The C–Br midpoint density in CBr⁺ from density matrices under an energy cap

CBr⁺ has a bond of 1.70 Å, with z pointing from C to Br. Ĥ is the Coulomb Hamiltonian of 10 electrons (30 more are frozen) in 8 orbitals: 8σ² 9σ² 10σ² 4π⁴ of Hartree–Fock (RHF) in cc-pVTZ, and the 3 virtual combinations closest to the STO-3G space. Its rounded integrals define a finite-basis problem, not the continuum one. Energies are in mEh, with totals counted from E(RHF) = −2609.873 Eh. The Fock levels are 8σ −1459 (69% on Br), 9σ −1066 (56% on Br), 10σ −793 (74% on C), 4π −788 (84% on Br), 5π −208 (84% on C) and 11σ 76 (51% on C). Percentages are uncertified weights of orbitals on atoms and, below, of vectors in excitations i → a of the RHF determinant (only the largest are listed).

ψ is the lowest of 328 ¹A₁ states (in C₂v), and A is the C–Br midpoint density, the density of all electrons halfway between those nuclei (in a₀⁻³). Operators are projected on these states. Enclose ⟨A⟩ in ψ by semidefinite programs over the 352 elements of the one- and two-electron density matrices, given the electron number N, the spin S and an upper bound U on the energy. Bounds are rounded outwards. Widths are taken from the printed bounds; other table entries, intermediate steps and diagnostics use unrounded values.

The one-electron matrix of A has the rounded eigenvalues 0 (×7), 0.1228, and the frozen electrons add 0.0098. Filling the unrounded ones from either end with 5 pairs gives A₋ = 0.009 ≤ A ≤ A₊ = 0.256. Shell by shell, RHF gives 0.00975 (frozen electrons) + 2×0.06735 (8σ) + 2×0.01687 (9σ) + 2×0.03751 (10σ) ≈ 0.2532. Every state has ⟨O†O⟩ ≥ 0 for O ~ aa (D), a†a† (Q) and a†a (G), and ⟨O†O + OO†⟩ ≥ 0 for aaa (T1) and a†aa (T2). For O ~ a†a that keep its spin and spatial symmetry, the eigenstate ψ also obeys 8 Brillouin equations ⟨[Ĥ, O]⟩ = 0 (B) and, being the lowest, stability, ⟨[O†, [Ĥ, O]]⟩ ≥ 0 (St). So ⟨A⟩ lies between the extremes of A over all density matrices that pass these tests and have ⟨Ĥ⟩ ≤ U; no gap is needed. With U = −94.97, from full CI, verified dual solutions give these intervals, whose widths are in units of 0.00202, the distance from RHF's 0.25320 to the uncertified true 0.25118:
conditions | largest block | seconds | energy ≥ | ⟨A⟩ | width
D and occupations ≤ 2 | 16 | 0.16 | −4782 | [0.009, 0.256] | 120
DQ | 16 | 0.24 | −527 | [0.119, 0.256] | 68
DQG | 24 | 0.59 | −104.3 | [0.2443, 0.2541] | 4.9
DQG + B | 24 | 0.59 | −104.3 | [0.2452, 0.2537] | 4.2
DQG + T1 + T2 | 160 | 20 | −95.63 | [0.2498, 0.2522] | 1.2
DQG + T1 + T2 + B | 160 | 22 | −95.63 | [0.2501, 0.2520] | 0.94

B removes 13% of the DQG width. It cannot raise the energy bound, since the relaxed set is closed under orbital rotations. T1 and T2 take the distance from that bound to U from 9.33 to 0.66, for which a square-root law predicts a width of 0.0098×√(0.66/9.33) ≈ 0.0026; it is 0.0024. Keeping occupations between 0 and 2, DQG + B gives [0.2444, 0.2539] without D, [0.229, 0.256] without Q and [0.133, 0.256] without G.

On states of this N and S, with the squares O†O sorted by O's spin, the DQG certificates read, with rounded multipliers, A − 0.2443 ⪰ 0.000435(U − Ĥ) + squares, whose mean in ψ includes 49% from singlet G, 20% from singlet Q and 16% from triplet G; and 0.2541 − A ⪰ 0.000125(U − Ĥ) + squares, whose mean in ψ includes 49% from singlet G, 21% from triplet Q and 12% from singlet Q. DQG's extreme one-electron density matrices (uncertified) differ most in:
element | of A | at the minimum | in ψ | at the maximum
10σ–11σ | 0.0063 | 0.029 | 0.081 | 0.139
8σ–11σ | 0.0085 | −0.008 | 0.020 | 0.059
10σ | 0.0375 | 1.878 | 1.935 | 1.937
4π–5π | 0 | 0.055 | 0.080 | 0.111
The minimum has |⟨[Ĥ, O]⟩| = 73 for the rotation of 8σ into 11σ, and a violated doublet T2 condition, led by a†(5π) a(4π) a(11σ). The maximum has |⟨[Ĥ, O]⟩| = 77 for the rotation of 8σ into 11σ, and a violated doublet T2 condition, led by a†(4π) a(4π) a(5π).

Looser caps give these intervals, beside the extremes over genuine states under the same cap:
cap U | all ¹A₁ states (uncertified) | DQG | DQG + B | DQG + B + St
none | – | [0.009, 0.256] | [0.009, 0.256] | [0.046, 0.256]
0 (RHF) | [0.221, 0.255] | [0.212, 0.256] | [0.219, 0.256] | [0.219, 0.256]
−85.4 (CISD) | [0.2456, 0.2543] | [0.240, 0.255] | [0.242, 0.255] | [0.242, 0.255]
−94.97 (full CI) | [0.25105, 0.25130] | [0.2443, 0.2541] | [0.2452, 0.2537] | [0.2452, 0.2537]

With no cap, B and St leave 85% of DQG's interval, and B alone 100%. The RHF value, 0.253198, is first excluded by DQG + T1 + T2, and DQG + T1 + T2 + B proves that correlation in this space lowers ⟨A⟩ by 0.0011 to 0.0031 a₀⁻³.